A lower bound worked in full for aminoborane (H₂BNH₂), (4e, 4o)

The model geometry is planar C2v, with these bond lengths in Å: B–N 1.39; B–H1, B–H2 1.21; N–H3, N–H4 1.01. Angles: H1–B–N 119°, H3–N–B 123°. H is the Coulomb Hamiltonian of 4 electrons in the 4 natural orbitals of a ¹A₁ CASSCF/cc-pVDZ solution, with 6 inner orbitals (4 a₁, 2 b₂) kept full.

Orbitals (C2v labels; main atomic weights):
1 (a₁): σ(B–N); N 2p 48%, B 2p 25%
2 (b₁): π(B–N); N 2p 80%, B 2p 19%
3 (b₁): π*(B–N); B 2p 59%, N 2p 17%, non-valence 24%
4 (a₁): σ*(B–N); B 2p 34%, B 2s 26%, N 2p 18%

With E_pq = Σ_σ a†_pσ a_qσ, and leaving out the constant energy of the nuclei and inner orbitals, H = Σ h_pq E_pq + ½ Σ (pq|rs)(E_pq E_rs − δ_qr E_ps). The integrals below, rounded to whole millihartrees (mEh), define this finite model, whose lower bounds say nothing about the continuum. Those not related to them by permutation symmetry are zero.
h₁₁ = −2562, h₂₂ = −2053, h₃₃ = −1410, h₄₄ = −1321, h₁₄ = −339, h₂₃ = −374
(11|11) = 749, (22|22) = 558, (33|33) = 516, (44|44) = 699, (11|22) = 557, (11|33) = 534, (11|44) = 698, (22|33) = 511, (22|44) = 539, (33|44) = 545
(12|12) = 57, (13|13) = 22, (14|14) = 163, (23|23) = 139, (24|24) = 29, (34|34) = 54
(11|14) = 123, (11|23) = 115, (12|13) = 9, (12|24) = 12, (12|34) = 49, (13|24) = 25, (13|34) = 3, (14|22) = 114, (14|23) = 116, (14|33) = 81, (14|44) = 109, (22|23) = 147, (23|33) = 114, (23|44) = 108, (24|34) = 6

Enclose its lowest singlet energy E by a trial state and a certificate short enough to check.

Energy bounds are rounded outwards (lower ones down, upper ones up), and floors on eigenvalues and the certificate's constant are rounded down. Gaps come from the printed energies.

The determinant Φ with occupations |2200⟩ has E₀ = 2h₁₁ + 2h₂₂ + (11|11) + (22|22) + 4(11|22) − 2(12|12) = −5809. These orthogonal functions have its spin:
E₃₂E₄₁Φ, with squared norm 4 and coupling to Φ −2(13|24) + 4(14|23) = 414
E₃₂²Φ/2, with coupling to Φ (23|23) = 139, lies −2h₂₂ + 2h₃₃ − (22|22) + (33|33) − 4(11|22) + 4(11|33) + 2(12|12) − 2(13|13) = 1222 above it
E₄₁²Φ/2, with coupling to Φ (14|14) = 163
On Φ and these, H − E₀ has the lower triangle [0; 414, 8272; 139, 366, 1222; 163, 366, 0, 2416]. The coefficients 1, −0.04, −0.1, −0.06 give E ≤ −5809 − 41.6424/1.02 ≤ −5849.82. Full CI, which is numerically exact, gives E ≤ −5852.681, so the correlation energy E₀ − E is 43.681 mEh.

On 4 electrons, H is a sum over pairs of K = (h + h′)/3 + v, where h and h′ act on the pair's two electrons and v is their repulsion. A singlet has on average 3 singlet and 3 triplet pairs. Each costs at least K's lowest eigenvalue for its spin (the D condition). The normalized pair 11 has 2×(−2562)/3 + 749 = −959.0, and 12 has (−2562 − 2053)/3 + 557 ± 57. Here are K's blocks, as rounded lower triangles, each with a floor on its eigenvalues that was proved by exact elimination.
Singlet 11, 14, 22, 23, 33, 44: [−959.0; 14.1, −433.3; 57.0, 17.0, −810.7; 12.7, 74.0, 31.6, −504.3; 22.0, 4.2, 139.0, −15.1, −424.0; 163.0, −5.7, 29.0, 8.5, 54.0, −181.7] ≥ −1006.3
Singlet 12, 13, 24, 34: [−924.3; −0.7, −768.0; 13.0, 165.0, −556.7; 141.0, −29.0, −10.7, −311.3] ≥ −955.8
Triplet 12, 13, 24, 34: [−1038.3; −18.7, −812.0; 11.0, −67.0, −614.7; −91.0, 35.0, −22.7, −419.3] ≥ −1052.3
Triplet 14, 23: [−759.3; 24.0, −782.3] ≥ −797.5
So E ≥ −3×1006.3 − 3×1052.3 = −6175.8, a gap of 740% of the correlation energy.

Holes give the Q condition. The full shell has the Fock elements F₁₁ = −2562 + 749 + 2×557 − 57 + 2×534 − 22 + 2×698 − 163 = 1523, F₂₂ = −2053 + 558 + 2×557 − 57 + 2×511 − 139 + 2×539 − 29 = 1494, F₃₃ = −1410 + 516 + 2×534 − 22 + 2×511 − 139 + 2×545 − 54 = 2071, F₄₄ = −1321 + 699 + 2×698 − 163 + 2×539 − 29 + 2×545 − 54 = 2696, F₁₄ = 268 and F₂₃ = 318, and the energy tr(h + F) = 438. Its 4 holes have −F for h and the same repulsion, and form 3 singlet and 3 triplet pairs.
Singlet 11, 14, 22, 23, 33, 44: [−266.3; 47.6, −545.3; 57.0, 17.0, −438.0; 12.7, 74.0, 58.0, −538.3; 22.0, 4.2, 139.0, 11.3, −864.7; 163.0, 27.8, 29.0, 8.5, 54.0, −1098.3] ≥ −1138.6
Singlet 12, 13, 24, 34: [−391.7; 18.0, −642.0; 36.7, 165.0, −828.7; 141.0, −5.3, 8.0, −990.0] ≥ −1021.9
Triplet 12, 13, 24, 34: [−505.7; 0, −686.0; −12.7, −67.0, −886.7; −91.0, 11.3, −4.0, −1098.0] ≥ −1112.1
Triplet 14, 23: [−871.3; 24.0, −816.3] ≥ −880.4
So E ≥ 438 − 3×1138.6 − 3×1112.1 = −6314.1, a gap of 1056%.

Subtracting squares first does better. Let γ_pq = ⟨E_pq⟩ and Γ_pq,rs = Σ_στ ⟨a†_pσ a†_qτ a_sτ a_rσ⟩ = Γ_qp,sr = Γ_rs,pq in a real state, so that ⟨H⟩ = Σ h_pq γ_pq + ½ Σ (pr|qs) Γ_pq,rs. ‖B‖² is ⟨B†B⟩ summed over any spin components, P†_pq = a†_p↑a†_q↓ + a†_q↑a†_p↓ (one term if p = q), and σ_pq = a†_p σ a_q with Pauli's matrices.
s₁ = ‖E₁₂ + 0.69E₄₃ + 0.24E₁₃‖² = γ₂₂ + 0.5337γ₃₃ + 0.48γ₂₃ + Γ₁₂,₂₁ + 0.0576Γ₁₃,₃₁ + 0.4761Γ₃₄,₄₃ + 0.48Γ₁₂,₃₁ + 1.38Γ₁₃,₂₄ + 0.3312Γ₁₃,₃₄
s₂ = ‖E₁₄ + 0.39E₂₃ + 0.14E₃₂ + 0.1E₄₁‖² = 0.01γ₁₁ + 0.0196γ₂₂ + 0.1521γ₃₃ + γ₄₄ + 1.01Γ₁₄,₄₁ + 0.1717Γ₂₃,₃₂ + 0.2Γ₁₁,₄₄ + 0.358Γ₁₂,₄₃ + 0.808Γ₁₃,₄₂ + 0.1092Γ₂₂,₃₃
s₃ = ‖P†₂₂ + 0.74P†₁₁ + 0.12P†₃₃ + 0.09P†₄₄‖² = 1.5701 − 0.5476γ₁₁ − γ₂₂ − 0.0144γ₃₃ − 0.0081γ₄₄ + 0.2738Γ₁₁,₁₁ + 0.5Γ₂₂,₂₂ + 0.0072Γ₃₃,₃₃ + 0.00405Γ₄₄,₄₄ + 0.74Γ₁₁,₂₂ + 0.0888Γ₁₁,₃₃ + 0.0666Γ₁₁,₄₄ + 0.12Γ₂₂,₃₃ + 0.09Γ₂₂,₄₄ + 0.0108Γ₃₃,₄₄
s₄ = ‖P†₁₁ − 0.74P†₂₂ − 0.04P†₃₃ + 0.03P†₄₄‖² = 1.5501 − γ₁₁ − 0.5476γ₂₂ − 0.0016γ₃₃ − 0.0009γ₄₄ + 0.5Γ₁₁,₁₁ + 0.2738Γ₂₂,₂₂ + 0.0008Γ₃₃,₃₃ + 0.00045Γ₄₄,₄₄ − 0.74Γ₁₁,₂₂ − 0.04Γ₁₁,₃₃ + 0.03Γ₁₁,₄₄ + 0.0296Γ₂₂,₃₃ − 0.0222Γ₂₂,₄₄ − 0.0012Γ₃₃,₄₄
s₅ = ‖E₁₃ − 0.24E₁₂ − 0.01E₄₃‖² = 0.0576γ₂₂ + 1.0001γ₃₃ − 0.48γ₂₃ + 0.0576Γ₁₂,₂₁ + Γ₁₃,₃₁ + 0.0001Γ₃₄,₄₃ − 0.48Γ₁₂,₃₁ + 0.0048Γ₁₃,₂₄ − 0.02Γ₁₃,₃₄
s₆ = ‖P†₂₂ + 0.4P†₂₃ + 0.17P†₁₄ + 0.09P†₃₃‖² = 1.3859 − 0.0289γ₁₁ − 1.16γ₂₂ − 0.1681γ₃₃ − 0.0289γ₄₄ − 0.872γ₂₃ + 0.0289Γ₁₄,₁₄ + 0.0289Γ₁₄,₄₁ + 0.5Γ₂₂,₂₂ + 0.16Γ₂₃,₂₃ + 0.16Γ₂₃,₃₂ + 0.00405Γ₃₃,₃₃ + 0.34Γ₁₄,₂₂ + 0.136Γ₁₄,₂₃ + 0.136Γ₁₄,₃₂ + 0.0306Γ₁₄,₃₃ + 0.8Γ₂₂,₂₃ + 0.09Γ₂₂,₃₃ + 0.072Γ₂₃,₃₃
s₇ = ‖P†₁₁ + 0.7P†₁₄‖² = 1.98 − 1.49γ₁₁ − 0.49γ₄₄ − 1.4γ₁₄ + 0.5Γ₁₁,₁₁ + 0.49Γ₁₄,₁₄ + 0.49Γ₁₄,₄₁ + 1.4Γ₁₁,₁₄
s₈ = ‖σ₁₄ + 0.45σ₂₃ − 0.08σ₄₁ − 0.07σ₃₂‖² = 0.0192γ₁₁ + 0.0147γ₂₂ + 0.6075γ₃₃ + 3γ₄₄ − 2.0128Γ₁₄,₁₄ − 1.0064Γ₁₄,₄₁ − 0.4148Γ₂₃,₂₃ − 0.2074Γ₂₃,₃₂ + 0.48Γ₁₁,₄₄ + 0.424Γ₁₂,₃₄ + 0.212Γ₁₂,₄₃ − 1.8224Γ₁₃,₂₄ − 0.9112Γ₁₃,₄₂ + 0.189Γ₂₂,₃₃
s₉ = ‖E₂₄ + 0.28E₃₄ + 0.15E₂₁‖² = 0.0225γ₁₁ + 1.0784γ₄₄ + 0.3γ₁₄ + 0.0225Γ₁₂,₂₁ + Γ₂₄,₄₂ + 0.0784Γ₃₄,₄₃ + 0.3Γ₁₂,₂₄ + 0.084Γ₁₃,₂₄ + 0.56Γ₂₄,₄₃
s₁₀ = ‖E₂₃ − 0.4E₁₄ + 0.08E₄₁ + 0.05E₃₂‖² = 0.0064γ₁₁ + 0.0025γ₂₂ + γ₃₃ + 0.16γ₄₄ + 0.1664Γ₁₄,₄₁ + 1.0025Γ₂₃,₃₂ − 0.064Γ₁₁,₄₄ + 0.12Γ₁₂,₄₃ − 0.792Γ₁₃,₄₂ + 0.1Γ₂₂,₃₃

In ⟨H⟩ − 168.1s₁ − 510s₂ − 150s₃ − 76s₄ − 119s₅ − 73s₆ − 7.9s₇ − 70s₈ − 93.1s₉ − 110s₁₀, these coefficients change:
constant: −1.5701×150 − 1.5501×76 − 1.3859×73 − 1.98×7.9 ≥ −470.14
γ₁₁: −2562 − 0.01×510 + 0.5476×150 + 76 + 0.0289×73 + 1.49×7.9 − 0.0192×70 − 0.0225×93.1 − 0.0064×110 ≈ −2399.22
γ₂₂: −2053 − 168.1 − 0.0196×510 + 150 + 0.5476×76 − 0.0576×119 + 1.16×73 − 0.0147×70 − 0.0025×110 ≈ −1962.96
γ₃₃: −1410 − 0.5337×168.1 − 0.1521×510 + 0.0144×150 + 0.0016×76 − 1.0001×119 + 0.1681×73 − 0.6075×70 − 110 ≈ −1834.27
γ₄₄: −1321 − 510 + 0.0081×150 + 0.0009×76 + 0.0289×73 + 0.49×7.9 − 3×70 − 1.0784×93.1 − 0.16×110 ≈ −2151.73
γ₁₄: −678 + 1.4×7.9 − 0.3×93.1 = −694.87
γ₂₃: −748 − 0.48×168.1 + 0.48×119 + 0.872×73 ≈ −707.91
Γ₁₁,₁₁: 374.5 − 0.2738×150 − 0.5×76 − 0.5×7.9 = 291.48
Γ₁₂,₂₁: 57 − 168.1 − 0.0576×119 − 0.0225×93.1 ≈ −120.05
Γ₁₃,₃₁: 22 − 0.0576×168.1 − 119 ≈ −106.68
Γ₁₄,₁₄: 698 − 0.0289×73 − 0.49×7.9 + 2.0128×70 ≈ 832.92
Γ₁₄,₄₁: 163 − 1.01×510 − 0.0289×73 − 0.49×7.9 + 1.0064×70 − 0.1664×110 ≈ −305.94
Γ₂₂,₂₂: 279 − 0.5×150 − 0.2738×76 − 0.5×73 ≈ 146.69
Γ₂₃,₂₃: 511 − 0.16×73 + 0.4148×70 ≈ 528.36
Γ₂₃,₃₂: 139 − 0.1717×510 − 0.16×73 + 0.2074×70 − 1.0025×110 ≈ −56
Γ₂₄,₄₂: 29 − 93.1 = −64.1
Γ₃₃,₃₃: 258 − 0.0072×150 − 0.0008×76 − 0.00405×73 ≈ 256.56
Γ₃₄,₄₃: 54 − 0.4761×168.1 − 0.0001×119 − 0.0784×93.1 ≈ −33.34
Γ₄₄,₄₄: 349.5 − 0.00405×150 − 0.00045×76 ≈ 348.86
Γ₁₁,₁₄: 246 − 1.4×7.9 = 234.94
Γ₁₁,₂₂: 57 − 0.74×150 + 0.74×76 = 2.24
Γ₁₁,₃₃: 22 − 0.0888×150 + 0.04×76 = 11.72
Γ₁₁,₄₄: 163 − 0.2×510 − 0.0666×150 − 0.03×76 − 0.48×70 + 0.064×110 = 22.17
Γ₁₂,₂₄: 24 − 0.3×93.1 = −3.93
Γ₁₂,₃₁: 18 − 0.48×168.1 + 0.48×119 ≈ −5.57
Γ₁₂,₃₄: 50 − 0.424×70 = 20.32
Γ₁₂,₄₃: 232 − 0.358×510 − 0.212×70 − 0.12×110 = 21.38
Γ₁₃,₂₄: 98 − 1.38×168.1 − 0.0048×119 + 1.8224×70 − 0.084×93.1 ≈ −14.8
Γ₁₃,₃₄: 6 − 0.3312×168.1 + 0.02×119 ≈ −47.29
Γ₁₃,₄₂: 232 − 0.808×510 + 0.9112×70 + 0.792×110 ≈ −29.18
Γ₁₄,₂₂: 24 − 0.34×73 = −0.82
Γ₁₄,₂₃: 98 − 0.136×73 ≈ 88.07
Γ₁₄,₃₂: 50 − 0.136×73 ≈ 40.07
Γ₁₄,₃₃: 6 − 0.0306×73 ≈ 3.77
Γ₂₂,₂₃: 294 − 0.8×73 = 235.6
Γ₂₂,₃₃: 139 − 0.1092×510 − 0.12×150 − 0.0296×76 − 0.09×73 − 0.189×70 − 0.1×110 ≈ 32.26
Γ₂₂,₄₄: 29 − 0.09×150 + 0.0222×76 ≈ 17.19
Γ₂₃,₃₃: 228 − 0.072×73 ≈ 222.74
Γ₂₄,₄₃: 12 − 0.56×93.1 ≈ −40.14
Γ₃₃,₄₄: 54 − 0.0108×150 + 0.0012×76 ≈ 52.47
Sharing each, unrounded, among its equal moments gives new integrals, and a new K.
Singlet 11, 14, 22, 23, 33, 44: [−1016.52; 2.35, −990.01; 2.24, −0.58, −1015.26; 12.73, 64.07, −0.26, −793.39; 11.72, 2.66, 32.26, −9.35, −709.72; 22.17, −9.63, 17.19, 8.49, 52.47, −736.77] ≥ −1019.27
Singlet 12, 13, 24, 34: [−1017.11; −5.77, −983.85; −3.78, −21.99, −896.66; 20.85, −58.46, −30.05, −817.01] ≥ −1019.27
Triplet 12, 13, 24, 34: [−777.01; −0.20, −770.48; −0.15, 7.19, −768.46; −0.53, 11.16, 10.08, −750.32] ≥ −777.03
Triplet 14, 23: [−378.13; 24.00, −681.38] ≥ −683.27
So E ≥ −470.14 − 3×1019.27 − 3×777.03 = −5859.04, a gap of 15%, and with the short trial state −5859.04 ≤ E ≤ −5849.82.

What each square buys, with the weights optimized afresh each time:
square | E ≥ with those up to it | E ≥ with all but it
s₁ | −6103 | −6080
s₂ | −6037.5 | −5974.8
s₃ | −5971.5 | −5980.0
s₄ | −5918.3 | −5890.4
s₅ | −5893.1 | −5905.1
s₆ | −5879.4 | −5872.6
s₇ | −5870.3 | −5860.3
s₈ | −5868.2 | −5869.3
s₉ | −5860.4 | −5868.2
s₁₀ | −5858.8 | −5860.4

A semidefinite program over all squares of aa, a†a† and a†a (DQG) certifies −5853.365 (a gap of 1.6%, in 0.03 s). Adding T1 and T2′, the sums of two squares of cubic operators whose three-electron terms cancel, gives −5852.718 (a gap of 0.085%, in 0.08 s).